Extending a lower bound as orbitals are added: one Li–C σ bond and three empty orbitals of methyllithium

Methyllithium (CH₃Li, SMILES [Li]C). Its heavy atoms lie along y. Bond lengths in Å: Li–C 1.92. We keep 2 electrons in 7 localized RHF/cc-pVDZ orbitals, and freeze the other 10. Filled in the mean field: 1 = σ(Li–C). Empty: 2 = σ*(Li–C), 3 = outer σ(Li–C), 4 = sp(Li), 5 = outer d(C), 6 = px(Li), 7 = pz(Li). Outer orbitals lie beyond the valence shells.

Let a_p and b_p remove an up and a down electron from orbital p, and E_pq = a_p†a_q + b_p†b_q. Then H = Σ h_pq E_pq + ½ Σ (pq|rs) (E_pq E_rs − δ_qr E_ps) is defined by these rounded integrals, with h_pq = h_qp and (pq|rs) = (qp|rs) = (rs|pq). Any others are set to zero. That can drop small repulsion integrals, apart from their mean field, which we add to h. With that and the rounding, this H is only a model of the active space. Energies are in millihartree.
h11 = −865, h22 = −319, h33 = −22, h44 = −315, h55 = 467, h66 = −332, h77 = −332, h12 = 92, h13 = −108, h14 = 33, h15 = 62, h23 = 24, h24 = −72, h25 = −13, h34 = 15, h35 = −107, h45 = −15
(11|11) = 530, (11|22) = 324, (11|33) = 400, (11|44) = 179, (11|55) = 465, (11|66) = 217, (11|77) = 217, (22|22) = 246, (22|33) = 267, (22|44) = 170, (22|55) = 290, (22|66) = 197, (22|77) = 197, (33|33) = 333, (33|44) = 152, (33|55) = 361, (33|66) = 181, (33|77) = 181, (44|44) = 265, (44|55) = 161, (44|66) = 200, (44|77) = 200, (55|55) = 495, (55|66) = 194, (55|77) = 194, (66|66) = 213, (66|77) = 190, (77|77) = 213
(12|12) = 59, (13|13) = 79, (14|14) = 4, (15|15) = 71, (16|16) = 9, (17|17) = 9, (23|23) = 67, (24|24) = 4, (25|25) = 15, (26|26) = 31, (27|27) = 31, (35|35) = 18, (36|36) = 5, (37|37) = 5, (45|45) = 4, (46|46) = 23, (47|47) = 23, (67|67) = 11
(11|12) = −92, (11|13) = 108, (11|14) = −33, (11|15) = −62, (11|23) = −147, (11|24) = 9, (11|25) = −33, (11|34) = 4, (11|35) = −48, (11|45) = 25, (22|12) = −31, (22|13) = 44, (22|14) = −13, (22|15) = −20, (22|23) = −71, (22|24) = 9, (22|25) = −17, (22|34) = 6, (22|35) = −19, (22|45) = 12, (33|12) = −77, (33|13) = 87, (33|14) = −21, (33|15) = −25, (33|23) = −104, (33|24) = 5, (33|25) = −25, (33|35) = −38, (33|45) = 15, (44|12) = 13, (44|14) = 5, (44|15) = −18, (44|23) = −22, (44|24) = 10, (44|34) = 15, (55|12) = −86, (55|13) = 76, (55|14) = −29, (55|15) = −9, (55|23) = −105, (55|24) = 5, (55|25) = −51, (55|35) = −56, (55|45) = 18, (66|12) = 11, (66|15) = −17, (66|23) = −31, (66|24) = 13, (66|25) = −4, (66|34) = 12, (66|45) = 7, (77|12) = 11, (77|15) = −17, (77|23) = −31, (77|24) = 13, (77|25) = −4, (77|34) = 12, (77|45) = 7
(12|13) = −61, (12|14) = 8, (12|23) = 41, (12|25) = 10, (12|34) = 6, (12|35) = 21, (13|14) = −8, (13|15) = −17, (13|23) = −57, (13|35) = −19, (13|45) = 5, (14|15) = 7, (14|23) = 11, (14|35) = 4, (15|23) = 29, (15|25) = −18, (15|34) = −4, (15|45) = −10, (16|26) = 15, (16|46) = 7, (17|27) = 15, (17|47) = 7, (23|24) = −4, (23|25) = 8, (23|35) = 14, (23|45) = −9, (26|46) = 16, (27|47) = 16, (36|46) = 4, (37|47) = 4

We have numbered the empty orbitals roughly in order of falling occupation, from a preliminary diagonalization of the whole active space. We begin with orbitals 1 to 5, dropping every term of H that has another, and then bring back the others one at a time. H, E₀, the operators and the sums over orbitals always refer to the orbitals kept so far.

E₀ is the lowest energy of this finite-basis H for 2 electrons with total spin 0. ⟨H⟩ is linear in the moments γ_pq = ⟨E_pq⟩ and Γ(pq|rs) = ⟨E_pq E_rs⟩ − δ_qr γ_ps, the spin-free one- and two-electron reduced density matrices (RDMs). As H is real, we can take the state to be real, with γ_pq = γ_qp and Γ(pq|rs) = Γ(rs|pq) = Γ(qp|sr). Minimizing ⟨H⟩ over all values of the moments that meet a chosen set of necessary conditions is a semidefinite program, and gives a lower bound (the variational 2-RDM method, or bootstrap).

Our operators are the excitations E_pq, the triplet excitations M_pq = √6 b_p†a_q, the singlet pairs S_pq = b_q a_p + b_p a_q, the triplet pairs T_pq = √6 a_q a_p, the hole pairs S† and T†, and c_p = √2 a_p and c†. The square roots only clear fractions. Averaging a state over all directions of its spin leaves γ and Γ unchanged, so we always do so, for trial states too. Then γ and Γ determine the averages of our operators' products. Normal ordering gives
⟨S_pq†S_rs⟩ = Γ(pr|qs) + Γ(ps|qr)
⟨T_pq†T_rs⟩ = Γ(pr|qs) − Γ(ps|qr)

The N-representability conditions that we impose are:
- Sum rules, two for the number of electrons and one for the total spin: Σ γ_pp = 2, Σ_r Γ(pq|rr) = γ_pq and Σ_r Γ(pr|rq) = γ_pq.
- Box bounds: 0 ≤ γ_pp ≤ 2, 0 ≤ Γ(pp|qq) ≤ 4, and any other γ is within ±1 and Γ within ±2.
- ⟨A†A⟩ ≥ 0 for each single operator A above.
- The square O†O has ⟨O†O⟩ ≥ 0 for every real combination O of the operators in a chosen basis, so that their moment matrix ⟨A†B⟩ is positive semidefinite. It has a block for each type of operator, and the constant 1 counts as type E. Complete blocks give the P (S, T), Q (S†, T†) and G (E, M) conditions. With only two electrons, P alone would already be exact.

This H is small enough to diagonalize, so we do that first. To make a trial state, we take the main kets of the exact lowest state, and optimize and round their amplitudes. This trial state, which we don't normalize, gives an upper bound. In its kets, pq creates the singlet pair a_p†b_q† + a_q†b_p†, and pp creates a_p†b_p†.
ψ = 200|11⟩ − 14|22⟩ + 9|23⟩ − 9|33⟩ − 5|55⟩ + 4|14⟩ − 4|24⟩ + 3|34⟩ + 2|12⟩ − 2|44⟩ + |13⟩
Its energy is U ≈ −1215.489, and its correlation energy, counted from its first ket, is 15.5. The orbitals hold 1.97, 0.01, 0.01, 0.00 and 0.00 electrons, each rounded separately. By the gap we mean U minus the lower bound, and by a gain or loss a rise or fall of the lower bound. We also solve with complete blocks beforehand, and use that bound and E₀ to judge our progress and decide when to stop.

We start with these operators in the basis:
Complete blocks: E, M, S†, T†
The bound is then −1217.808.

At each step we look for single operators or small groups that would rule out the current minimizer, and shortlist them, mainly by cheap estimates that use ψ. We try each candidate by solving again, and keep the one that raises the bound most per operator. Those that we show or work through are picked afterwards: the winner, and a sample that favours large gains and violations. Choices are made before rounding, and ties or very near ties are broken arbitrarily. Gains, losses and computed bounds follow from the rounded gaps, so a very small gain or loss shows as zero. Moments, matrix entries, weights and other diagnostics are each rounded from unrounded values, so they can disagree in the last digits, or show as zero when small. Numbers are computed in floating point unless they are called proved. Proved bounds are rounded outwards, and the windows between them come from the printed numbers, as do percentages. By the minimizer we mean the optimal moments, taken near their analytic centre if they aren't unique.

The dual solution is a certificate: it writes ⟨H⟩ as the bound plus nonnegative terms, such as weighted squares. A term's slack is its value in ψ, so the slacks add up to the gap and show where the bound, or ψ, falls short. In a tight certificate, an operator's square can therefore have a large weight only if the operator nearly annihilates ψ. A certificate's split into squares isn't unique, so squares that we quote in different places can come from different splits. If a square averages to −v at the minimizer, forcing it up to zero should raise the bound by about kv²/2, where k is its stiffness. A new operator often gains more than that, since it allows other squares too. One extra solve gives the stiffness of every square: 1/k = gᵀ(∇²Φ)⁻¹g, where g is the gradient of that average with respect to the independent moments, and Φ = −μ Σ log det is the interior-point solver's barrier, summed over the blocks and scalar inequalities, at the central path's point with μ = gap/200.

Step 1. The gap is 2.319. We try 22 candidates, and show 9.
Slack in each block or other part of the certificate, leaving out any that rounds to zero: box bounds 0.05, single operators 0.05, E 1.39, M 0.83.
Terms with most slack, taking at most one from each block: the square of E11 + 0.88 E33 + 0.79 E55 − 1.98 + … with weight 146 has 0.7; the square of M13 − 0.9 M15 + 0.86 M25 − 0.76 M35 + … with weight 31 has 0.34.
(a) The minimizer has Γ(11|23) = 0.012 (0.000 in ψ; coefficient −294 in ⟨H⟩, counting every term with this moment). For A = S12 and B = S13,
⟨A†A⟩ = Γ(11|22) + Γ(12|21) = 0.000
⟨A†B⟩ = Γ(11|23) + Γ(12|31) = 0.0064, ⟨B†B⟩ = Γ(11|33) + Γ(13|31) = 0.000
So O = A − B has ⟨O†O⟩ = −0.013, against 0.0001 in ψ.
Adding S12 and S13 would give the enlarged matrix the lowest eigenvalue −0.0060, whose eigenvector's square has stiffness 47000, which suggests a gain of 0.85. They gain 1.003.
(b) The minimizer has Γ(11|23) = 0.012 (0.000 in ψ; coefficient −294 in ⟨H⟩), Γ(12|31) = −0.006 (0.000 in ψ; coefficient −122 in ⟨H⟩), Γ(11|22) = 0.000, Γ(11|33) = 0.000, Γ(12|21) = 0.000 and Γ(13|31) = 0.000. For O = T12 − T13,
⟨O†O⟩ = [Γ(11|22) − Γ(12|21)] + [Γ(11|33) − Γ(13|31)] − 2[Γ(11|23) − Γ(12|31)] = 0.000 + 0.000 − 0.036 = −0.036, against 0 in ψ.
Adding T12 and T13 would give eigenvalue −0.018 and stiffness 5700, so we expect 0.92. They gain 1.202.
Gains from other candidates: S11 and S22 → 0.063; S11, S22 and S44 → 0.348; S11, S33 and S44 → 0.406; S11 and S55 → 0.202; S13 and S15 → 0.478; S14, S33 and S44 → 0.103; T24 and T45 → 0.174.
We keep T12 and T13.

Step 2. The gap is 1.117. We try 23 candidates, and show 9.
Terms with most slack: the square of M15 − 0.64 M13 + 0.44 M22 + 0.4 M35 + … with weight 57 has 0.26; the square of E15 − 0.96 E13 − 0.83 E55 + 1.24 + … with weight 141 has 0.22.
(a) The minimizer has Γ(25|25) = −0.003 (0.003 in ψ; coefficient 15 in ⟨H⟩), Γ(11|11) = 1.96, Γ(12|12) = −0.16, Γ(15|15) = −0.06, Γ(22|22) = 0.010 and Γ(55|55) = 0. For O = S22 + S55 + 0.1 S11,
⟨O†O⟩ = 2Γ(22|22) + 2Γ(55|55) + 0.02Γ(11|11) + 4Γ(25|25) + 0.4Γ(12|12) + 0.4Γ(15|15) = 0.020 + 0.000 + 0.039 − 0.012 − 0.064 − 0.024 = −0.041, against 0.0001 in ψ.
Adding S11, S22 and S55 would give eigenvalue −0.020 and stiffness 3100, so we expect 0.62. They gain 0.335.
(b) The minimizer has Γ(11|35) = 0.0024 (0.0000 in ψ; coefficient −96 in ⟨H⟩) and Γ(13|51) = −0.0012 (0.0000 in ψ; coefficient −34 in ⟨H⟩). For A = T13 and B = T15,
⟨A†A⟩ = Γ(11|33) − Γ(13|31) = 0
⟨A†B⟩ = Γ(11|35) − Γ(13|51) = 0.0036, ⟨B†B⟩ = Γ(11|55) − Γ(15|51) = 0
So O = A − B has ⟨O†O⟩ = −0.0072, against 0 in ψ.
Adding T15 would give eigenvalue −0.0037 and stiffness 29000, so we expect 0.20. It gains 0.237.
Gains from other candidates: S11 and S22 → 0.052; S11, S22 and S33 → 0.336; S11 and S33 → 0.303; S11 and S55 → 0.076; S14 and S44 → 0.074; T23 and T25 → 0.056; T34 → 0.000.
We keep T15, which takes a triplet pair from σ(Li–C) and outer d(C). The new certificate has T15 in the square of T15 − 0.09 T13 − 0.03 T12, with weight 609, and its cross terms with T15 supply −37 of the coefficient −66 of Γ(11|25) in ⟨H⟩.

Step 3. The gap is 0.880. We try 22 candidates, and show 8.
Slack by part: box bounds 0.01, single operators 0.02, E 0.34, M 0.51.
(a) The minimizer has Γ(33|33) = 0.0004 (0.004 in ψ), Γ(11|11) = 1.97 and Γ(13|13) = −0.093. For O = S33 + 0.05 S11,
⟨O†O⟩ = 2Γ(33|33) + 0.005Γ(11|11) + 0.2Γ(13|13) = 0.0008 + 0.0099 − 0.0186 = −0.0079, against 0.00010 in ψ.
Adding S11 and S33 would give eigenvalue −0.0080 and stiffness 8100, so we expect 0.26. They gain 0.248.
(b) The minimizer has Γ(11|34) = −0.0006 (0.0002 in ψ; coefficient 8 in ⟨H⟩) and Γ(13|41) = 0.0009 (0.0002 in ψ; coefficient −16 in ⟨H⟩). For A = T13 and B = T14,
⟨A†A⟩ = Γ(11|33) − Γ(13|31) = 0
⟨A†B⟩ = Γ(11|34) − Γ(13|41) = −0.0015, ⟨B†B⟩ = Γ(11|44) − Γ(14|41) = 0
So O = A + B has ⟨O†O⟩ = −0.0030, against 0 in ψ.
Adding T14 would give eigenvalue −0.0024 and stiffness 13000, so we expect 0.037. It gains 0.061.
(c) The minimizer has Γ(25|25) = −0.003 (0.003 in ψ; coefficient 15 in ⟨H⟩), Γ(12|12) = −0.15, Γ(15|15) = −0.06, Γ(22|22) = 0.010 and Γ(55|55) = 0. For O = S22 + S55 + 0.1 S11,
⟨O†O⟩ = 2Γ(22|22) + 2Γ(55|55) + 0.02Γ(11|11) + 4Γ(25|25) + 0.4Γ(12|12) + 0.4Γ(15|15) = 0.020 + 0.000 + 0.039 − 0.012 − 0.060 − 0.024 = −0.037, against 0.0001 in ψ.
Adding S11, S22 and S55 would give eigenvalue −0.018 and stiffness 3100, so we expect 0.50. They gain 0.299.
Gains from other candidates: S11 and S22 → 0.028; S11, S22 and S33 → 0.251; S14, S33 and S55 → 0.141; S14 and S55 → 0.033; S22 and S55 → 0.032.
We keep S11 and S33. To see why S33 and S11 go together, note that S33|33⟩ = S11|11⟩. These kets have amplitudes −9 and 200 in ψ, so they cancel in S33 + 0.045 S11. Its square averages to 0 in ψ, against 0.0080 for S33 alone. The new certificate has S11 in the square of S33 + 0.04 S11, with weight 76, and its cross terms with S11 supply 13 of the coefficient 79 of Γ(13|13) in ⟨H⟩.

With 5 operators added, the gap is 0.632. We stop here, and accept this gap against the 0.155 that complete blocks would leave. We try removing each operator in turn, and drop 30 that add little. We keep these, with a gap of 0.648:
Block E: all but E24, E43, E44 and E54
Block M: all but M55
Block S: S11, S33
Block T: T12, T13, T15

The sum-of-squares certificate for the conditions that we chose, rounded to rational numbers and verified in exact arithmetic, proves E₀ ≥ −1216.138.

With the trial state, we have proved −1216.138 ≤ E₀ ≤ −1215.488, a window of 0.650, or 4.2% of ψ's correlation energy. Our earlier diagonalization gave E₀ ≈ −1215.643, so the lower bound is off by 0.495 and the upper by 0.155.

Now bring back orbital 6, px(Li). That can lower E₀, so the last lower bound need not hold.

As before, we first diagonalize H, solve with complete blocks, and make a trial state:
ψ = 500|11⟩ − 34|22⟩ + 23|23⟩ − 21|33⟩ − 13|55⟩ − 11|24⟩ + 10|14⟩ + 6|12⟩ + 6|34⟩ − 5|44⟩ + 4|13⟩ − 4|66⟩ + 2|35⟩ − 2|45⟩
Its energy is U ≈ −1215.684, and its correlation energy, counted from its first ket, is 15.7. The orbitals hold 1.97, 0.01, 0.01, 0.00, 0.00 and 0.00 electrons, each rounded separately.

With the basis that we have, the bound is −1521.

No operator in the basis acts on the new orbital yet. So for as long as box bounds account for over 30% of the gap, we try whole classes of operators that do, and keep the class that gains most per operator if it closes at least a fifth of the gap. The gap is 305.
Slack by part: box bounds 304, M 1.
The off-diagonal moments that lower the minimizer's energy most, relative to ψ, are Γ(26|46) = −2 (0.00 in ψ; coefficient 32 in ⟨H⟩), Γ(26|26) = −2 (0.00 in ψ; coefficient 31 in ⟨H⟩), Γ(16|26) = −2 (0.00 in ψ; coefficient 30 in ⟨H⟩) and Γ(46|46) = −2 (0.00 in ψ; coefficient 23 in ⟨H⟩).
add | gain
E16, E26, E36, E46, E56 | 0
E16, E26, E36, E46, E56, E61, E62, E63, E64, E65, E66 | 303
E61, E62, E63, E64, E65 | 0
M16, M26, M36, M46, M56 | 0
M16, M26, M36, M46, M56, M61, M62, M63, M64, M65, M66 | 304
M61, M62, M63, M64, M65 | 0
S16, S26, S36, S46, S56, S66 | 28
S16†, S26†, S36†, S46†, S56†, S66† | 0
T16, T26, T36, T46, T56 | 0
T16†, T26†, T36†, T46†, T56† | 0
We keep M16, M26, M36, M46, M56, M61, M62, M63, M64, M65 and M66.

Step 1. The gap is 0.952. We try 31 candidates, and show 7.
Slack by part: box bounds 0.01, single operators 0.01, E 0.29, M 0.64.
Terms with most slack: the square of M16 + 0.53 M26 − 0.29 M62 − 0.25 M36 + … with weight 35 has 0.19; the square of E55 − 0.82 E12 + 0.74 E13 − 1.02 + … with weight 135 has 0.16.
(a) The minimizer has Γ(35|35) = −0.0023 (0.002 in ψ; coefficient 18 in ⟨H⟩), Γ(11|11) = 1.96, Γ(13|13) = −0.08, Γ(15|15) = −0.057, Γ(33|33) = 0.004 and Γ(55|55) = 0. For O = S55 + 0.8 S33 + 0.07 S11,
⟨O†O⟩ = 2Γ(55|55) + 1.28Γ(33|33) + 0.0098Γ(11|11) + 3.2Γ(35|35) + 0.28Γ(15|15) + 0.224Γ(13|13) = 0.0000 + 0.0051 + 0.0192 − 0.0074 − 0.0160 − 0.0179 = −0.0170, against 0.0004 in ψ.
Adding S55 would give eigenvalue −0.011 and stiffness 3900, so we expect 0.24. It gains 0.275.
(b) The minimizer has Γ(25|25) = −0.004 (0.003 in ψ; coefficient 15 in ⟨H⟩), Γ(26|26) = −0.004 (0.001 in ψ; coefficient 31 in ⟨H⟩), Γ(16|16) = −0.05 (−0.02 in ψ; coefficient 9 in ⟨H⟩), Γ(12|12) = −0.14, Γ(22|22) = 0.010, Γ(56|56) = 0.000 and Γ(66|66) = 0. For O = S22 + 0.8 S55 + 0.8 S66 + 0.1 S11,
⟨O†O⟩ = 2Γ(22|22) + 1.28Γ(55|55) + 1.28Γ(66|66) + 0.02Γ(11|11) + 3.2Γ(25|25) + 3.2Γ(26|26) + 0.4Γ(12|12) + 2.56Γ(56|56) + 0.32Γ(15|15) + 0.32Γ(16|16) = 0.059 (diagonal) − 0.116 (cross terms) = −0.057, against 0.0001 in ψ.
Adding S22, S55 and S66 would give eigenvalue −0.030 and stiffness 1200, so we expect 0.54. They gain 0.586, and separately they gain 0.020, 0.275 and 0.253.
Gains from other candidates: E44 → 0.022; S23 and S55 → 0.466; S44 → 0.102; S66 → 0.253; T14 → 0.118.
We keep S55, which takes a singlet pair from outer d(C). Note that S55|55⟩ = S11|11⟩. These kets have amplitudes −13 and 500 in ψ, so they cancel in S55 + 0.026 S11. Its square averages to 0 in ψ, against 0.0027 for S55 alone. The new certificate has S55 in the square of S55 + 0.26 S33 + 0.04 S11, with weight 71, and its cross terms with S55 supply 11 of the coefficient 71 of Γ(15|15) in ⟨H⟩.

Step 2. The gap is 0.677. We try 29 candidates, and show 9.
Slack by part: box bounds 0.01, single operators 0.01, E 0.21, M 0.45.
Terms with most slack: the square of M16 + 0.66 M26 − 0.34 M62 − 0.27 M36 + … with weight 29 has 0.18; the square of E13 − 0.73 E12 + 0.54 E55 − 0.87 + … with weight 163 has 0.11.
(a) The minimizer has Γ(26|26) = −0.0037 (0.001 in ψ; coefficient 31 in ⟨H⟩), Γ(16|16) = −0.046 (−0.016 in ψ; coefficient 9 in ⟨H⟩), Γ(11|11) = 1.96, Γ(12|12) = −0.137, Γ(22|22) = 0.011 and Γ(66|66) = 0.001. For O = S66 + 0.9 S22 + 0.1 S11,
⟨O†O⟩ = 2Γ(66|66) + 1.62Γ(22|22) + 0.02Γ(11|11) + 3.6Γ(26|26) + 0.4Γ(16|16) + 0.36Γ(12|12) = 0.002 + 0.018 + 0.039 − 0.013 − 0.018 − 0.049 = −0.021, against 0.0037 in ψ.
Adding S22 and S66 would give eigenvalue −0.018 and stiffness 1200, so we expect 0.19. They gain 0.311, and separately they gain 0.034 and 0.190.
(b) The minimizer has Γ(26|36) = 0.0017 (−0.0007 in ψ; coefficient 0 in ⟨H⟩), Γ(12|13) = 0.094, Γ(22|33) = 0.003, Γ(23|32) = 0.003 and Γ(66|66) = 0.0008. For O = S23 − 0.9 S66 − 0.1 S11,
⟨O†O⟩ = [Γ(22|33) + Γ(23|32)] + 1.62Γ(66|66) + 0.02Γ(11|11) − 3.6Γ(26|36) − 0.4Γ(12|13) + 0.36Γ(16|16) = 0.0060 + 0.0013 + 0.0392 − 0.0061 − 0.0376 − 0.0166 = −0.0138, against 0.0086 in ψ.
Adding S23 and S66 would give eigenvalue −0.015 and stiffness 1900, so we expect 0.21. They gain 0.405, and separately they gain 0.191 and 0.190.
(c) The minimizer has Γ(11|34) = −0.0025 (0.0003 in ψ; coefficient 8 in ⟨H⟩) and Γ(13|41) = 0.0023 (0.0003 in ψ; coefficient −16 in ⟨H⟩). For A = T13 and B = T14,
⟨A†A⟩ = Γ(11|33) − Γ(13|31) = 0
⟨A†B⟩ = Γ(11|34) − Γ(13|41) = −0.0048, ⟨B†B⟩ = Γ(11|44) − Γ(14|41) = 0
So O = A + B has ⟨O†O⟩ = −0.010, against 0 in ψ.
Adding T14 would give eigenvalue −0.0062 and stiffness 4000, so we expect 0.077. It gains 0.129.
Gains from other candidates: E44 → 0.030; S22 → 0.034; S22, S23 and S66 → 0.573; S22, S44 and S66 → 0.423; S23 → 0.191; S66 → 0.190.
We keep S23 and S66. Note that S23|23⟩ = S11|11⟩. These kets have amplitudes 23 and 500 in ψ, so they cancel in S23 − 0.046 S11. Its square averages to 0 in ψ, against 0.0083 for S23 alone. The new certificate has S23 in the square of S23 − 0.97 S33 − 0.3 S66 − 0.09 S11 + …, with weight 53, and its cross terms with S23 supply −20 of the coefficient −122 of Γ(12|13) in ⟨H⟩.

With 14 operators added, the gap is 0.272. We stop here, and accept this gap against the 0.014 that complete blocks would leave. We try removing each operator in turn, but drop none.

The sum-of-squares certificate for the conditions that we chose, rounded to rational numbers and verified in exact arithmetic, proves E₀ ≥ −1215.957.

With the trial state, we have proved −1215.957 ≤ E₀ ≤ −1215.684, a window of 0.273, or 1.7% of ψ's correlation energy. Our earlier diagonalization gave E₀ ≈ −1215.698, so the lower bound is off by 0.259 and the upper by 0.014.

Now bring back orbital 7, pz(Li).

As before, we first diagonalize H, solve with complete blocks, and make a trial state:
ψ = 500|11⟩ − 34|22⟩ + 23|23⟩ − 21|33⟩ − 13|55⟩ − 11|24⟩ + 10|14⟩ + 6|12⟩ + 6|34⟩ − 5|44⟩ + 4|13⟩ + 2|35⟩ − 2|45⟩
Its energy is U ≈ −1215.630, and its correlation energy, counted from its first ket, is 15.6. The orbitals hold 1.97, 0.01, 0.01, 0.00, 0.00, 0.00 and 0.00 electrons, each rounded separately.

With the basis that we have, the bound is −1543.

The gap is 327.
Terms with most slack: 32(2 + Γ(27|47)) has 64; 31(2 + Γ(27|27)) has 62.
Off the diagonal, the energy is lowered most by Γ(27|47) = −2 (0.00 in ψ; coefficient 32 in ⟨H⟩), Γ(27|27) = −2 (0.00 in ψ; coefficient 31 in ⟨H⟩), Γ(17|27) = −2 (0.00 in ψ; coefficient 30 in ⟨H⟩) and Γ(47|47) = −2 (0.00 in ψ; coefficient 23 in ⟨H⟩).
add | gain
E17, E27, E37, E47, E57, E67 | 1
E17, E27, E37, E47, E57, E67, E71, E72, E73, E74, E75, E76, E77 | 326
E71, E72, E73, E74, E75, E76 | 0
M17, M27, M37, M47, M57, M67 | 1
M17, M27, M37, M47, M57, M67, M71, M72, M73, M74, M75, M76, M77 | 326
M71, M72, M73, M74, M75, M76 | 1
S17, S27, S37, S47, S57, S67, S77 | 50
S17†, S27†, S37†, S47†, S57†, S67†, S77† | 0
T17, T27, T37, T47, T57, T67 | 1
T17†, T27†, T37†, T47†, T57†, T67† | 0
We keep M17, M27, M37, M47, M57, M67, M71, M72, M73, M74, M75, M76 and M77.

Step 1. The gap is 0.723. We try 28 candidates, and show 10.
Terms with most slack: the square of M17 − 0.12 M72 + 0.11 M27 − 0.08 M47 + … with weight 71 has 0.23; the square of E13 − 0.93 E12 + 0.9 E55 − 1.09 + … with weight 79 has 0.08.
(a) The minimizer has Γ(12|33) = 0.0016 (0.0007 in ψ; coefficient −154 in ⟨H⟩) and Γ(13|32) = 0.0001 (0.0007 in ψ; coefficient −114 in ⟨H⟩). For A = T13 and B = T23,
⟨A†A⟩ = Γ(11|33) − Γ(13|31) = 0
⟨A†B⟩ = Γ(12|33) − Γ(13|32) = 0.0015, ⟨B†B⟩ = Γ(22|33) − Γ(23|32) = 0
So O = A − B has ⟨O†O⟩ = −0.0030, against 0 in ψ.
Adding T23 would give eigenvalue −0.0016 and stiffness 12000, so we expect 0.015. It gains 0.047.
(b) The minimizer has Γ(11|34) = −0.0015 (0.0003 in ψ; coefficient 8 in ⟨H⟩) and Γ(13|41) = 0.0019 (0.0003 in ψ; coefficient −16 in ⟨H⟩). For A = T13 and B = T14,
⟨A†A⟩ = Γ(11|33) − Γ(13|31) = 0
⟨A†B⟩ = Γ(11|34) − Γ(13|41) = −0.0034, ⟨B†B⟩ = Γ(11|44) − Γ(14|41) = 0
So O = A + B has ⟨O†O⟩ = −0.0068, against 0 in ψ.
Adding T14 would give eigenvalue −0.0051 and stiffness 3700, so we expect 0.048. It gains 0.103.
(c) The minimizer has Γ(17|17) = −0.042 (0.00 in ψ; coefficient 9 in ⟨H⟩), Γ(27|27) = −0.0038 (0.000 in ψ; coefficient 31 in ⟨H⟩), Γ(11|11) = 1.96, Γ(12|12) = −0.145, Γ(22|22) = 0.010 and Γ(77|77) = 0.001. For O = S22 + 0.9 S77 + 0.1 S11,
⟨O†O⟩ = 2Γ(22|22) + 1.62Γ(77|77) + 0.02Γ(11|11) + 3.6Γ(27|27) + 0.4Γ(12|12) + 0.36Γ(17|17) = 0.020 + 0.002 + 0.039 − 0.014 − 0.058 − 0.015 = −0.026, against 0.0040 in ψ.
Adding S22 and S77 would give eigenvalue −0.022 and stiffness 1400, so we expect 0.34. They gain 0.484, and separately they gain 0.223 and 0.228.
Gains from other candidates: E24, E43 and E54 → 0.085; E44 → 0.029; E77 → 0.024; S12 → 0.051; S22 → 0.223; S77 → 0.228; T24 → 0.003.
We keep S22 and S77. Note that S22|22⟩ = S11|11⟩. These kets have amplitudes −34 and 500 in ψ, so they cancel in S22 + 0.068 S11. Its square averages to 0 in ψ, against 0.018 for S22 alone. The new certificate has S22 in the square of S22 − 0.9 S23 + 0.81 S33 + 0.15 S11 + …, with weight 44, and its cross terms with S22 supply 27 of the coefficient 59 of Γ(12|12) in ⟨H⟩.

With 15 operators added, the gap is 0.239. We stop here, and accept this gap against the 0.121 that complete blocks would leave. We try removing each operator in turn, and drop M56, M57, M65, M67, M75 and M76, which add little. The gap is then 0.244.

The sum-of-squares certificate for the conditions that we chose, rounded to rational numbers and verified in exact arithmetic, proves E₀ ≥ −1215.875. These are some of its main squares:
weight | operator | slack
601 | E15 − 0.23 E13 − 0.06 E12 + 0.08 + … | 0.017
188 | E13 − 0.66 E12 + 0.14 E55 − 0.2 + … | 0.011
177 | S23 − 0.36 S33 − 0.23 S22 − 0.08 S11 + … | 0.0003
50 | M33 + 0.74 M22 − 0.64 M23 + 0.46 M66 + … | 0.008
37 | E23 − 0.76 E55 − 0.61 E11 + 1.21 + … | 0.014
Since E15 takes an electron from the nearly empty outer d(C), it nearly annihilates ψ, and its square averages to only 0.0014 there.

With the trial state, we have proved −1215.875 ≤ E₀ ≤ −1215.630, a window of 0.245, or 1.6% of ψ's correlation energy. Our earlier diagonalization gave E₀ ≈ −1215.752, so the lower bound is off by 0.123 and the upper by 0.122.

Here is a summary, with the gaps that complete blocks would leave, alone and with the T1 and T2 conditions (⟨O†O + OO†⟩ ≥ 0 for every cubic O):
orbitals | operators kept | gap | with P, Q and G | with T1 and T2 too
5 | 51 | 0.648 | 0.155 | 0.155
6 | 65 | 0.272 | 0.014 | 0.014
7 | 74 | 0.244 | 0.121 | 0.121